Four strictly correlated electrons in a harmonic wire

On a continuous line, ρ is the density of oscillator levels of unit length, occupied by 2 in n = 0, 1 in n = 1 and 1 in n = 2. Pairs at distance d repel with w = 1/d − 1/√(d² + 16). V is the least mean repulsion of any plan, a joint distribution of the four positions with density ρ.

Bounds on the repulsion are rounded outwards (lower ones down, upper ones up), but the terms of a sum to the nearest. Gaps come from the printed numbers.

Let N(x) be the mean number to the left of x. For falling, convex w, Seidl's plan is optimal (Colombo, De Pascale and Di Marino): draw t uniformly from (0, 1), and put the electrons where N(x) = t, t + 1, t + 2 and t + 3. It keeps the count in every interval as steady as whole numbers allow. Here the electrons' territories meet at x = −0.83, 0.00 and 0.83.

To bound its energy, cut t into K equal slices. Since w is convex, a pair's mean repulsion in a slice is at least w at its mean distance (Jensen), and at most the chord of w there, drawn across all distances that the positions' ranges allow (w at the least, if they are unbounded). For K = 5, with the chords from unrounded positions:
t | ranges of the positions | mean positions | repulsion ≥ | ≤
0 to 0.2 | −∞ to −1.82, −0.83 to −0.63, 0.00 to 0.14, 0.83 to 1.04 | −2.141, −0.726, 0.071, 0.930 | 0.471 + 0.233 + 0.127 + 1.010 + 0.373 + 0.920 ≥ 3.13 | 3.68
0.2 to 0.4 | −1.82 to −1.50, −0.63 to −0.45, 0.14 to 0.29, 1.04 to 1.26 | −1.651, −0.539, 0.216, 1.146 | 0.658 + 0.309 + 0.153 + 1.079 + 0.363 + 0.832 ≥ 3.39 | 3.57
0.4 to 0.6 | −1.50 to −1.26, −0.45 to −0.29, 0.29 to 0.45, 1.26 to 1.50 | −1.38, −0.37, 0.37, 1.38 | 0.748 + 0.342 + 0.157 + 1.106 + 0.342 + 0.748 ≥ 3.44 | 3.62
0.6 to 0.8 | −1.26 to −1.04, −0.29 to −0.14, 0.45 to 0.63, 1.50 to 1.82 | −1.146, −0.216, 0.539, 1.651 | 0.832 + 0.363 + 0.153 + 1.079 + 0.309 + 0.658 ≥ 3.39 | 3.57
0.8 to 1 | −1.04 to −0.83, −0.14 to 0.00, 0.63 to 0.83, 1.82 to ∞ | −0.930, −0.071, 0.726, 2.141 | 0.920 + 0.373 + 0.127 + 1.010 + 0.233 + 0.471 ≥ 3.13 | 3.68

Averaging over the slices, with the last upper bound standing for V in gap/V:
K | V ≥ | V ≤ | gap/V | time
1 | 3.22 | no bound | – | 0.01 s
2 | 3.27 | 5.50 | 67% | 0.02 s
5 | 3.296 | 3.624 | 9.9% | 0.05 s
20 | 3.3093 | 3.3367 | 0.83% | 0.1 s
100 | 3.31061 | 3.31281 | 0.066% | 0.8 s
500 | 3.310741 | 3.310979 | 0.0072% | 4 s

The dual certificate is the Kantorovich potential u, whose slope at x is the leftward force from the other electrons when one is at x. With u(−∞) = 0, uncertified and from unrounded positions:
x | ρ | N(x) | the others | u′ | u
−2.5 | 0.088 | 0.022 | −0.8, 0.0, 0.8 | 0.53 | 0.66
−2 | 0.36 | 0.123 | −0.7, 0.1, 1.0 | 0.87 | 1.01
−1.5 | 0.75 | 0.402 | −0.4, 0.3, 1.3 | 1.29 | 1.55
−1 | 0.93 | 0.833 | −0.1, 0.7, 1.9 | 1.71 | 2.29
−0.5 | 1.2 | 1.343 | −1.6, 0.2, 1.2 | 1.26 | 3.05
0.5 | 1.2 | 2.657 | −1.2, −0.2, 1.6 | −1.26 | 3.05
1 | 0.93 | 3.167 | −1.9, −0.7, 0.1 | −1.71 | 2.29
1.5 | 0.75 | 3.598 | −1.3, −0.3, 0.4 | −1.29 | 1.55
2 | 0.36 | 3.877 | −1.0, −0.1, 0.7 | −0.87 | 1.01
2.5 | 0.088 | 3.978 | −0.8, 0.0, 0.8 | −0.53 | 0.66